Choosing N-representability conditions beyond P, Q and G: 9 electrons in 8 orbitals of the cyanomethyl radical

The cyanomethyl radical (C₂H₂N, SMILES [CH2]C#N, with its heavy atoms numbered from the left). Bond lengths in Å: C2–N 1.16; C1–H4, C1–H5 1.07. We keep 9 electrons in 8 atom-centred combinations of ROHF/6-31G* orbitals of the doublet, and freeze the other 12. They are 1 = sp(C1→H4), 2 = s(H4), 3 = sp(C1→H5), 4 = s(H5), 5 = sp(N), 6 = p(C2), 7 = p(N), 8 = p(C1).

H = Σ h_pq E_pq + ½ Σ (pq|rs)(E_pq E_rs − δ_qr E_ps), where E_pq = a_p†a_q + b_p†b_q, and a and b annihilate up and down electrons. Our bounds are for this finite model, defined by these rounded integrals, with h_pq = h_qp, (pq|rs) = (qp|rs) = (rs|pq) and all others zero. Repulsion integrals under 3 were replaced by their mean field. All energies are in millihartree.
h11 = −3423, h22 = −2559, h33 = −3423, h44 = −2559, h55 = −3151, h66 = −2834, h77 = −3002, h88 = −3172, h12 = −407, h13 = −52, h14 = −65, h15 = −3, h23 = −65, h24 = −49, h25 = −2, h34 = −407, h35 = −3, h45 = −2, h67 = −138, h68 = −104, h78 = −16
(11|11) = 811, (11|22) = 504, (11|33) = 640, (11|44) = 371, (11|55) = 177, (11|66) = 316, (11|77) = 197, (11|88) = 597, (22|22) = 819, (22|33) = 371, (22|44) = 253, (22|55) = 147, (22|66) = 231, (22|77) = 161, (22|88) = 375, (33|33) = 811, (33|44) = 504, (33|55) = 177, (33|66) = 316, (33|77) = 197, (33|88) = 597, (44|44) = 819, (44|55) = 147, (44|66) = 231, (44|77) = 161, (44|88) = 375, (55|55) = 764, (55|66) = 323, (55|77) = 654, (55|88) = 180, (66|66) = 650, (66|77) = 385, (66|88) = 329, (77|77) = 736, (77|88) = 202, (88|88) = 588
(12|12) = 14, (13|13) = 61, (14|14) = 8, (18|18) = 65, (23|23) = 8, (28|28) = 5, (34|34) = 14, (38|38) = 65, (48|48) = 5, (56|56) = 5, (57|57) = 91, (67|67) = 8, (68|68) = 5
(11|12) = 4, (11|13) = 19, (11|14) = 30, (11|23) = 7, (11|24) = −5, (11|34) = −23, (11|67) = −9, (11|68) = −8, (11|78) = 10, (22|12) = 23, (22|13) = 15, (22|14) = 19, (22|23) = −27, (22|24) = −6, (22|25) = −3, (22|34) = −9, (22|67) = −4, (22|68) = −3, (22|78) = 3, (33|12) = −23, (33|13) = 19, (33|14) = 7, (33|23) = 30, (33|24) = −5, (33|34) = 4, (33|67) = −9, (33|68) = −8, (33|78) = 10, (44|12) = −9, (44|13) = 15, (44|14) = −27, (44|23) = 19, (44|24) = −6, (44|34) = 23, (44|45) = −3, (44|67) = −4, (44|68) = −3, (44|78) = 3, (55|13) = −13, (55|14) = 3, (55|23) = 3, (55|67) = −19, (55|68) = −10, (55|78) = 12, (66|12) = −5, (66|13) = −29, (66|14) = 8, (66|23) = 8, (66|34) = −5, (66|67) = −8, (66|68) = −7, (77|13) = −15, (77|14) = 3, (77|23) = 3, (77|67) = −9, (77|68) = −12, (77|78) = 12, (88|12) = −10, (88|13) = 8, (88|14) = 15, (88|23) = 15, (88|24) = −4, (88|34) = −10, (88|67) = −9, (88|78) = 8
(12|13) = 5, (12|23) = −4, (13|14) = −6, (13|23) = −6, (13|34) = 5, (13|68) = −6, (14|34) = −4, (16|18) = −5, (16|38) = −5, (18|28) = 3, (18|36) = −5, (18|38) = 31, (18|48) = 3, (28|38) = 3, (36|38) = −5, (38|48) = 3, (56|57) = −12, (57|58) = 3

How cheaply can we bound the energy E of the lowest doublet to within 0.5? The variational 2-RDM (two-electron reduced density matrix) lower bound, or bootstrap, is a semidefinite program. Its unknowns are the one- and two-body moments (expectation values), and it minimizes ⟨H⟩ under conditions that the true state meets. The moments that it finds, the minimizer, need not be those of any state. They can be taken real, and averaged over spin rotations and the changes of orbitals' signs that leave H unchanged. For an open shell, averaging over rotations makes the program smaller but the bound weaker. We start with the sum rules ⟨N⟩ = 9, ⟨E_pq N⟩ = 9⟨E_pq⟩ and ⟨S²⟩ = ¾, and with ⟨O†O⟩ ≥ 0 for every O that removes two electrons (the P condition), adds two (Q) or moves one (G). At each step we try further conditions, going on to larger ones, up to a limit, if none gains much. We shortlist them by their results, and from that list keep the cheapest that meets the target, or else the cheapest that gains at least three quarters as much as the best.

For orbital 1, say, α1 = a1†a1, β1 = b1†b1, α1′ = 1 − α1, n1 = E11, m1 = 2 − n1, q1 = n1 − 1, S1 is its spin, and z1 and s1 project on zero and single occupation. A configuration lists the number of electrons in each orbital. The upper bound comes from a trial state, here the lowest doublet eigenvector, at −17623.08. Its main configurations, with their weights rounded down, are 11112111 19.6%, 11202111 9.7%, 20112111 9.7%, 02112111 4.7%, 11022111 4.7%, 11112021 4.5%. Numbers are computed in floating point unless they are called proved. Proved bounds are rounded outwards. Unproved energies and gains can be off by 1 in their last digit, as we round them so that they add up. Working uses the printed numbers, an expectation value given without working uses the unrounded moments, and a 0 may be a small number rounded.

Step 1. P, Q and G give −17634.77, which leaves a gap of 11.69. We show a few of the moments, rounded, in units of 10⁻⁴. We mostly pick ones that differ a lot from the trial state's, or that a test below depends on.
moment | meaning | trial state | minimizer
S1·S8 | spin correlation of sp(C1→H4) and p(C1) | 244 | 361
S3·S4 | spin correlation of sp(C1→H5) and s(H5) | −4276 | −4386
S3·S8 | spin correlation of sp(C1→H5) and p(C1) | 244 | 361
S6·S7 | spin correlation of p(C2) and p(N) | −3896 | −3975
S6·S8 | spin correlation of p(C2) and p(C1) | −1786 | −1886
E31 | an electron from sp(C1→H4) to sp(C1→H5) | −198 | −202
E86 | an electron from p(C2) to p(C1) | 4735 | 4807
Against the trial state, the minimizer changes the terms of H that move no electrons by −11.6. Among the others, it saves most on moving an electron from sp(C1→H4) to sp(C1→H5) (−2.5), then an electron from p(C2) to p(C1) (−2.3).

Erdahl's T1 condition is ⟨O†O + OO†⟩ ≥ 0 for any sum O of products of three annihilators. The three-body terms cancel. T2 is like T1, but for products of a creator followed by two annihilators. The negative eigenvalues of the whole T1 matrix, over spin orbitals, add up to −2519 in those units, with most weight on products of the orbitals 678 (7%), 128 (7%), 348 (7%) and 126 (4%). Those of T2 add up to −11609, led by 8†12 (2%), 8†34 (2%), 6†67 (2%) and 7†67 (2%).

To find the numbered tests, we scan thousands of simple inequalities at the minimizer, and pick a few that it breaks, favouring short ones with a large estimated gain. For contrast, we sometimes add one that it meets.

(1) An odd number of electrons in sp(N), p(C2), p(N) and p(C1) leaves a net spin. With Y = m5 − q6 − q7 − q8 and T = S5 − S6 − S7 − S8, Y + 2Tz is odd, so its square is at least 1, and averaging over rotations gives 3Y² + 4T² ≥ 3.
⟨Y²⟩ = ⟨3 + m5 + 2 z5 − s6 − s7 − s8 − 2 m5q6 − 2 m5q7 − 2 m5q8 + 2 q6q7 + 2 q6q8 + 2 q7q8⟩ = 30000 + 46 + 2(23) − 6440 − 7110 − 8490 − 2(28) − 2(46) − 2(9) + 2(−2453) + 2(−1086) + 2(−397) = 14
⟨T²⟩ = ⟨¾ s5 + ¾ s6 + ¾ s7 + ¾ s8 − 2 S5·S6 − 2 S5·S7 − 2 S5·S8 + 2 S6·S7 + 2 S6·S8 + 2 S7·S8⟩ = ¾(0) + ¾(6440) + ¾(7110) + ¾(8490) − 2(1) − 2(0) − 2(9) + 2(−3975) + 2(−1886) + 2(1230) = 7248
⟨3Y² + 4T² − 3⟩ = 3(14) + 4(7248) − 30000 = −966, which is impossible. The trial state gives 42.

(2) This tests the amplitude for moving an electron from s(H4) to s(H5) with the T1 operators u = a3a4b8, v = b2a3a8 and w = a3b4a8, writing (u,v) for ⟨u†v + vu†⟩.
(u,u) = ⟨α3α4β8 + α3′α4′β8′⟩ = ⟨¼ + ¼ q3q4 + ¼ q3q8 + ¼ q4q8 + ⅓ S3·S4 − ⅓ S3·S8 − ⅓ S4·S8⟩ = 1
(v,v) = ⟨β2α3α8 + β2′α3′α8′⟩ = ⟨¼ + ¼ q2q3 + ¼ q2q8 + ¼ q3q8 − ⅓ S2·S3 − ⅓ S2·S8 + ⅓ S3·S8⟩ = 2755
(w,w) = ⟨α3β4α8 + α3′β4′α8′⟩ = ⟨¼ + ¼ q3q4 + ¼ q3q8 + ¼ q4q8 − ⅓ S3·S4 + ⅓ S3·S8 − ⅓ S4·S8⟩ = 3165
(u,v) = ⟨a4†b8†b2a8⟩ = ⟨⅙ E42 + ⅙ E42q8 + ⅓ E82E48⟩ = 205
(u,w) = ⟨−a4†b8†b4a8⟩ = ⟨⅔ S4·S8⟩ = −239
(v,w) = ⟨b4†b2 − b4†b2α3 − b4†b2α8⟩ = ⟨−⅙ E42 − ⅓ E42q3 − ⅓ E42q8 − ⅙ E32E43 − ⅙ E82E48⟩ = −130
For O = 15u − v + w, (O,O) = 225(1) + 2755 + 3165 − 30(205) + 30(−239) − 2(−130) = −6915, which is impossible. The trial state gives 2589.

(3) Let T = S1 + S2 + S5, the spin of sp(C1→H4), s(H4) and sp(N), and X = s1 − s2 − s5. If just 1 is singly occupied, X = 1 and a spin is left over, so T² ≥ ¾. Otherwise X ≤ 0. So T² ≥ ¾X.
⟨T² − ¾X⟩ = ⟨(3/2) s2 + (3/2) s5 + 2 S1·S2 + 2 S1·S5 + 2 S2·S5⟩ = (3/2)(5856) + (3/2)(0) + 2(−4386) + 2(0) + 2(0) = 12, so it holds. The trial state gives 47.

T2′ extends T2 by letting each of its two squares add its own single annihilators, on any of the same orbitals, to O. Braces limit O to some orbitals. Three sets in braces give the orbitals for each of O's three factors. Doublet or quartet limits O to that spin. We can ask that a few orbitals have a positive reduced density matrix, with only the electron numbers and spins that the other orbitals can complete. Its higher moments are new unknowns, shared with any other condition on those orbitals.
A condition's cost is its number of Lagrange multipliers: one for an equation or inequality, and r(r + 1)/2 for each spin block with r rows, which makes 6304 for P, Q and G. Its least eigenvalue is that of its matrix at the current minimizer, in the moments' units, with a row for each distinct product of operators. Its gain is the rise in the bound when we add it and solve again. A density matrix has a row for each allowed state. Higher moments are chosen to make the least eigenvalue as large as possible, even where kept conditions share them.
To search for good orbitals for a type of condition, we estimate the gains of many choices, solve with up to three of the most promising, and list the best. Other candidates may just take the orbitals of a numbered test. In all we solve with 12 conditions, and list 7.
condition | cost | least eigenvalue | gain
(1) alone | 1 | – | 0.30
(2) with any coefficients | 6 | −31 | 0.97
T1 on {8}{1,3}{2,4} | 46 | −62 | 3.01
density matrix of {6,7,8} | 105 | −6.5 | 1.90
T2′ on {8}†{2,3}{1,2,4} | 246 | −50 | 1.33
doublet T1 on {2,4}{3,8}{1,3,6,8} | 300 | −63 | 2.48
quartet T2 on {4,6,7,8} | 300 | −101 | 1.41
We keep T1 on {8}{1,3}{2,4}, and the gap falls to 8.68.

Step 2.
moment | meaning | trial state | minimizer
s6 | p(C2) singly occupied | 6319 | 6424
S2·S7 | spin correlation of s(H4) and p(N) | −55 | −11
S6·S8 | spin correlation of p(C2) and p(C1) | −1786 | −1973
S7·S8 | spin correlation of p(N) and p(C1) | 1223 | 1177
E86 | an electron from p(C2) to p(C1) | 4735 | 4885

The negative eigenvalues of T1 add up to −2747, led by 678 (9%), 127 (3%), 347 (3%) and 167 (3%). Those of T2 add up to −12511, led by 6†68 (2%), 6†67 (2%), 6†78 (2%) and 7†67 (1%).

(4) An odd number of electrons in sp(N), p(C2), p(N) and p(C1) leaves a net spin. With Y = m5 − q6 − q7 − q8 and T = S5 + S6 + S7 + S8, Y + 2Tz is odd, so 3Y² + 4T² ≥ 3.
⟨Y²⟩ = ⟨3 + m5 + 2 z5 − s6 − s7 − s8 − 2 m5q6 − 2 m5q7 − 2 m5q8 + 2 q6q7 + 2 q6q8 + 2 q7q8⟩ = 8
⟨T²⟩ = ⟨¾ s5 + ¾ s6 + ¾ s7 + ¾ s8 + 2 S5·S6 + 2 S5·S7 + 2 S5·S8 + 2 S6·S7 + 2 S6·S8 + 2 S7·S8⟩ = 7111
⟨3Y² + 4T² − 3⟩ = 3(8) + 4(7111) − 30000 = −1532, which is impossible. The trial state gives 41.

(5) X = q6 + q7 + q8 − m5, the electrons in sp(N), p(C2), p(N) and p(C1) less 5, takes integer values, so X² ≥ X.
⟨X⟩ = ⟨q6 + q7 + q8 − m5⟩ = 9 + 393 + (−286) − 45 = 71
⟨X²⟩ = ⟨3 + m5 + 2 z5 − s6 − s7 − s8 − 2 m5q6 − 2 m5q7 − 2 m5q8 + 2 q6q7 + 2 q6q8 + 2 q7q8⟩ = 30000 + 45 + 2(22) − 6424 − 7110 − 8481 − 2(24) − 2(44) − 2(25) + 2(−2454) + 2(−1099) + 2(−387) = 8
⟨½X(X − 1)⟩ = ½(8) − ½(71) = −31.5, which is impossible. The trial state gives 2.5.

We solve with 13 conditions, and list 8.
condition | cost | least eigenvalue | gain
(4) alone | 1 | – | 0.78
(5) alone | 1 | – | 0.28
T2 on {6,7,8}†{7}{6,8} | 99 | −99 | 0.78
density matrix of {6,7,8} | 105 | −8.2 | 2.20
T1 on {5,6}{5,7,8}{6,7,8} | 181 | −54 | 1.42
doublet T1 on {5,6,7,8} | 210 | −48 | 1.47
quartet T2 on {4,6,7,8} | 300 | −127 | 1.45
doublet T1 on {2,4}{3,8}{1,3,6,8} | 300 | −26 | 0.44
We keep the density matrix of {6,7,8}, and the gap falls to 6.48.

Step 3.
moment | meaning | trial state | minimizer
S2·S6 | spin correlation of s(H4) and p(C2) | 57 | 102
S2·S8 | spin correlation of s(H4) and p(C1) | −263 | −333
S4·S8 | spin correlation of s(H5) and p(C1) | −263 | −333
E42 | an electron from s(H4) to s(H5) | 224 | 366
E86 | an electron from p(C2) to p(C1) | 4735 | 4829

The negative eigenvalues of T1 add up to −2278, led by 128 (5%), 348 (5%), 127 (3%) and 347 (3%). Those of T2 add up to −11208, led by 8†12 (1%), 8†34 (1%), 6†27 (1%) and 6†47 (1%).

(6) This tests the amplitude for moving an electron from sp(C1→H4) to s(H5) with the T1 operators u = a1a2a8, v = a3a4a8 and w = a2a4a8.
(u,u) = ⟨α1α2α8 + α1′α2′α8′⟩ = ⟨¼ + ¼ q1q2 + ¼ q1q8 + ¼ q2q8 + ⅓ S1·S2 + ⅓ S1·S8 + ⅓ S2·S8⟩ = 1
(v,v) = ⟨α3α4α8 + α3′α4′α8′⟩ = ⟨¼ + ¼ q3q4 + ¼ q3q8 + ¼ q4q8 + ⅓ S3·S4 + ⅓ S3·S8 + ⅓ S4·S8⟩ = 1
(w,w) = ⟨α2α4α8 + α2′α4′α8′⟩ = ⟨¼ + ¼ q2q4 + ¼ q2q8 + ¼ q4q8 + ⅓ S2·S4 + ⅓ S2·S8 + ⅓ S4·S8⟩ = 2408
(u,v) = ⟨a3†a4†a2a1⟩ = ⟨⅙ E31E42 − ⅙ E41E32⟩ = −1
(u,w) = ⟨a4†a1 − a4†a1α2 − a4†a1α8⟩ = ⟨⅙ E41 − ⅙ E41q2 − ⅙ E41q8 + ⅙ E21E42 + ⅙ E81E48⟩ = 103
(v,w) = ⟨−a3†a2 + a3†a2α4 + a3†a2α8⟩ = ⟨−⅙ E32 + ⅙ E32q4 + ⅙ E32q8 − ⅙ E42E34 − ⅙ E82E38⟩ = −103
For O = 14u − 14v − w, (O,O) = 196(1) + 196(1) + 2408 − 392(−1) − 28(103) + 28(−103) = −2576, which is impossible. The trial state gives 1825.

We solve with 17 conditions, and list 10.
condition | cost | least eigenvalue | gain
(6) with any coefficients | 6 | −6.3 | 0.10
T1 on {8}{2,4}{1,2,3} | 81 | −7.0 | 0.38
density matrix of {5,6,8} | 105 | −0.50 | 0.22
doublet T1 on {2,4}{1,2,3}{1,3,4} | 171 | −19 | 0.86
T1 on {1,2,3,4} | 220 | −19 | 0.90
quartet T2 on {1,2,3,4} | 300 | −17 | 0.53
T2 on {6,8}†{1,3}{1,2,3,4} | 355 | −25 | 0.56
density matrices of {1,2,3}, {1,2,8}, {5,6,8} and {5,7,8} | 420 | −1.8 | 0.52
T2 on {6,7,8}†{1,3}{1,2,3,4} | 786 | −39 | 0.79
T1 on {1,2,3,4,8} | 875 | −28 | 1.66
We keep T1 on {1,2,3,4,8}, and the gap falls to 4.82.

Step 4.
moment | meaning | trial state | minimizer
S1·S8 | spin correlation of sp(C1→H4) and p(C1) | 244 | 316
S2·S8 | spin correlation of s(H4) and p(C1) | −263 | −344
S4·S8 | spin correlation of s(H5) and p(C1) | −263 | −344
E31 | an electron from sp(C1→H4) to sp(C1→H5) | −198 | −170
E86 | an electron from p(C2) to p(C1) | 4735 | 4847
Against the trial state, the minimizer changes the terms of H that move no electrons by −3.4. Among the others, it saves most on moving an electron from p(C2) to p(C1) (−3.6).

The negative eigenvalues of T1 add up to −1659, led by 128 (4%), 348 (4%), 126 (4%) and 346 (4%). Those of T2 add up to −8371, led by 8†12 (1%), 8†34 (1%), 6†27 (1%) and 6†47 (1%).

The Brillouin conditions are ⟨[H, E_pq]⟩ = 0, which holds in any eigenstate.
We solve with 23 conditions, and list 12. From a long list like this one we also drop some at random, but never the best of all.
condition | cost | least eigenvalue | gain
Brillouin conditions | 28 | – | 0.01
density matrix of {5,6,8} | 105 | −0.67 | 0.21
T2′ on {1,2}†{7}{6,7,8} | 220 | −22 | 0.00
T1 on {1,2,3,4} | 220 | 0 | 0.00
quartet T2 on {1,2,3,4} | 300 | −5.1 | 0.04
doublet T1 on {6,8}{1,2,3,4}{1,3,6,8} | 820 | −28 | 0.48
T1 on {1,3,6,7,8} | 875 | −11 | 0.21
quartet T2 on {1,2,3,4,7,8}†{1,3,4,8}{2,3,4,8} | 1830 | −22 | 1.06
density matrices of {1,2,4,8} and {5,6,7,8} | 1888 | −0.25 | 1.04
T1 on {1,2,3,4,6,8} | 2695 | −31 | 0.94
quartet T2 on {1,2,3,4,6,8} | 4095 | −30 | 1.43
T1 on {2,4,6,8}{2,6,7,8}{1,3,4,6,7,8} | 4206 | −55 | 1.28
The last addition has cut the gain of T1 on {1,2,3,4} from 0.90 to 0.00. We keep quartet T2 on {1,2,3,4,6,8}, and the gap falls to 3.39.

Step 5.
moment | meaning | trial state | minimizer
S1·S8 | spin correlation of sp(C1→H4) and p(C1) | 244 | 306
S2·S8 | spin correlation of s(H4) and p(C1) | −263 | −332
S4·S8 | spin correlation of s(H5) and p(C1) | −263 | −332
E31 | an electron from sp(C1→H4) to sp(C1→H5) | −198 | −180
E86 | an electron from p(C2) to p(C1) | 4735 | 4839

The negative eigenvalues of T1 add up to −1283, led by 177 (4%), 377 (4%), 167 (4%) and 367 (4%). Those of T2 add up to −6610, led by 6†27 (2%), 6†47 (2%), 7†16 (2%) and 7†36 (2%).

We solve with 16 conditions, and list 11.
condition | cost | least eigenvalue | gain
Brillouin conditions | 28 | – | 0.01
density matrix of {1,2,3,8} | 944 | −0.13 | 0.36
T2 on {1,2,3,4,5}†{6,7,8}{6,7,8} | 1155 | −76 | 0.15
T1 on {2,4,6,8}{4,6,7,8}{1,2,3,6,7,8} | 4206 | −72 | 0.61
T1 on {1,2,3,4,6,7,8} | 6958 | −80 | 0.84
T2 on {1,2,3,4,6,7,8}†{7,8}{2,4,6,7,8} | 7553 | −62 | 0.19
T2′ on {1,3,6,7,8} | 10455 | −17 | 0.48
all of T1 | 15792 | −80 | 1.01
T2′ on {1,2,3,4,5,6,8}†{6,8}{1,2,3,4,6,7,8} | 20023 | −144 | 0.86
T2 on {1,2,3,4,5,6,8}†{1,3,6,7,8}{1,2,4,6,7,8} | 57456 | −80 | 0.75
T2′ on {1,2,3,4,5,6,8} | 74781 | −55 | 2.14
We keep T2′ on {1,2,3,4,5,6,8}, and the gap falls to 1.25.

Step 6.
moment | meaning | trial state | minimizer
S1·S6 | spin correlation of sp(C1→H4) and p(C2) | −61 | −83
S3·S6 | spin correlation of sp(C1→H5) and p(C2) | −61 | −83
S6·S8 | spin correlation of p(C2) and p(C1) | −1786 | −1833
E31 | an electron from sp(C1→H4) to sp(C1→H5) | −198 | −197
E86 | an electron from p(C2) to p(C1) | 4735 | 4799

The negative eigenvalues of T1 add up to −629, led by 177 (5%), 377 (5%), 277 (5%) and 477 (5%). Those of T2 add up to −3201, led by 6†77 (2%), 7†26 (2%), 7†46 (2%) and 6†27 (2%).

The stability condition is ⟨[O†, [H, O]]⟩ ≥ 0 for every combination O of the E_pq, which keeps N and S and so can't lower the energy.
We solve with 6 conditions, and list 5.
condition | cost | least eigenvalue | gain
Brillouin conditions | 28 | – | 0.00
density matrix of {3,6,7,8} | 944 | −0.12 | 0.18
stability condition | 2080 | – | 0.00
all of T1 | 15792 | −46 | 0.12
T2 on {1,2,3,4,6,7,8}†{1,2,3,4,6,8}{1,2,3,4,6,7,8} | 67494 | −85 | 0.21
We keep the density matrix of {3,6,7,8}, and the gap falls to 1.07.

Step 7.
moment | meaning | trial state | minimizer
S2·S7 | spin correlation of s(H4) and p(N) | −55 | −92
S3·S7 | spin correlation of sp(C1→H5) and p(N) | 57 | 90
S4·S7 | spin correlation of s(H5) and p(N) | −55 | −28
E31 | an electron from sp(C1→H4) to sp(C1→H5) | −198 | −197
E86 | an electron from p(C2) to p(C1) | 4735 | 4784
Against the trial state, the minimizer changes the terms of H that move no electrons by −0.96. Among the others, it saves most on moving an electron from p(C2) to p(C1) (−1.55).

The negative eigenvalues of T1 add up to −559, led by 347 (15%), 127 (6%), 348 (6%) and 177 (6%). Those of T2 add up to −2798, led by 7†34 (3%), 7†27 (2%), 7†16 (2%) and 6†17 (2%).

(7) This tests the amplitude for moving two electrons from sp(C1→H5) and p(C2) to s(H5) and p(N) with the T1 operators u = a3a4b7, v = a3a4b8, w = a3b3a6 and x = b3a4a7.
(u,u) = ⟨α3α4β7 + α3′α4′β7′⟩ = ⟨¼ + ¼ q3q4 + ¼ q3q7 + ¼ q4q7 + ⅓ S3·S4 − ⅓ S3·S7 − ⅓ S4·S7⟩ = −9, which is already impossible
(v,v) = ⟨α3α4β8 + α3′α4′β8′⟩ = ⟨¼ + ¼ q3q4 + ¼ q3q8 + ¼ q4q8 + ⅓ S3·S4 − ⅓ S3·S8 − ⅓ S4·S8⟩ = 17
(w,w) = ⟨α3β3α6 + α3′β3′α6′⟩ = ⟨½ − ½ s3 + ½ q3q6⟩ = 2135
(x,x) = ⟨β3α4α7 + β3′α4′α7′⟩ = ⟨¼ + ¼ q3q4 + ¼ q3q7 + ¼ q4q7 − ⅓ S3·S4 − ⅓ S3·S7 + ⅓ S4·S7⟩ = 2823
(u,v) = ⟨−b8†b7 + b8†b7α3 + b8†b7α4⟩ = ⟨⅙ E87 + ⅓ E87q3 + ⅓ E87q4 + ⅙ E37E83 + ⅙ E47E84⟩ = 9
(u,w) = ⟨−a4†b7†b3a6⟩ = ⟨−⅙ E43E76 − ⅓ E73E46⟩ = 6
(u,x) = ⟨−a3†b7†b3a7⟩ = ⟨⅔ S3·S7⟩ = 60
(v,w) = ⟨−a4†b8†b3a6⟩ = ⟨−⅙ E43E86 − ⅓ E83E46⟩ = −41
(v,x) = ⟨−a3†b8†b3a7⟩ = ⟨−⅙ E87 − ⅙ E87q3 − ⅓ E37E83⟩ = −43
(w,x) = ⟨−a4†a7†a6a3⟩ = ⟨−⅙ E43E76 + ⅙ E73E46⟩ = −1954
For O = 10u − 5v − w − x, (O,O) = 100(−9) + 25(17) + 2135 + 2823 − 100(9) − 20(6) − 20(60) + 10(−41) + 10(−43) + 2(−1954) = −2485, which is impossible. The trial state gives 1038. Mixing in 2485/3523 ≈ 71% of the trial state would repair it, so alone it can close at most that much of the gap.

condition | cost | least eigenvalue | gain
(7) alone | 1 | – | 0.01
(7) with any coefficients | 10 | −20 | 0.01
Brillouin conditions | 28 | – | 0.00
doublet T1 | 14196 | −49 | 0.10
quartet T2 | 25200 | −42 | 0.03
T2′ on {2,3,4,6,7,8}†{1,2,3,6,7,8}{1,2,3,4,6,7,8} | 53754 | −94 | 0.27
T2 on {1,2,3,4,6,7,8}†{1,2,3,4,6,8}{1,2,3,4,6,7,8} | 67494 | −63 | 0.12
We keep T2′ on {2,3,4,6,7,8}†{1,2,3,6,7,8}{1,2,3,4,6,7,8}, and the gap falls to 0.80.

Step 8.
moment | meaning | trial state | minimizer
S1·S6 | spin correlation of sp(C1→H4) and p(C2) | −61 | −69
S1·S8 | spin correlation of sp(C1→H4) and p(C1) | 244 | 254
S6·S8 | spin correlation of p(C2) and p(C1) | −1786 | −1807
E86 | an electron from p(C2) to p(C1) | 4735 | 4765
E75² | a pair from sp(N) to p(N) | −261 | −290

The negative eigenvalues of T1 add up to −22, led by 128 (18%), 348 (18%), 577 (8%) and 567 (5%). Those of T2 add up to −33, led by 7†67 (7%), 6†78 (5%), 3†38 (5%) and 1†18 (4%).

We solve with 6 conditions, and list 5.
condition | cost | least eigenvalue | gain
Brillouin conditions | 28 | – | 0.00
density matrix of {5,6,7,8} | 944 | −0.09 | 0.27
all of T1 | 15792 | −3.3 | 0.09
T2 on {1,2,3,4,6,7,8}†{1,2,3,4,6,8}{1,2,3,4,6,7,8} | 67494 | −2.7 | 0.02
T2′ on {1,3,4,5,6,7,8}†{1,2,4,5,6,8}{2,4,5,6,7,8} | 70563 | −10 | 0.37
We keep T2′ on {1,3,4,5,6,7,8}†{1,2,4,5,6,8}{2,4,5,6,7,8}, and the gap falls to 0.43.

These eight additions cost 205163, and meet the target. Leaving out each addition in turn would lose 0.00, 0.00, 0.00, 0.00, 0.12, 0.00, 0.10 and 0.37. So quartet T2 on {1,2,3,4,6,8}, the costliest that the target can spare, could now be dropped, which would save 4095 and leave a gap of 0.43. For comparison, P, Q and G would leave 3.20 with all of T1 at a cost of 15792, or 0.19 with all of T2′ at a cost of 164856.

For the member of the multiplet with Sz = S, which S₊ annihilates, instead of the average over rotations, P, Q and G alone would cost 18200 and leave an energy gap of 4.96.

For the conditions that we kept, the Lagrange multipliers write H as a constant plus terms with nonnegative expectation values (a sum-of-squares certificate, too long to print). Rounding them and the trial state, checking in exact arithmetic and rounding the result outwards proves −17623.51 ≤ E ≤ −17623.07.
Evaluating the certificate in the trial state shows where the remaining gap is, rounded so as to add up: 0.01 in Q, 0.04 in G, 0.10 in T2′ on {1,2,3,4,5,6,8}, 0.08 in T2′ on {2,3,4,6,7,8}†{1,2,3,6,7,8}{1,2,3,4,6,7,8} and 0.20 in T2′ on {1,3,4,5,6,7,8}†{1,2,4,5,6,8}{2,4,5,6,7,8}. The other conditions have under 0.01 each.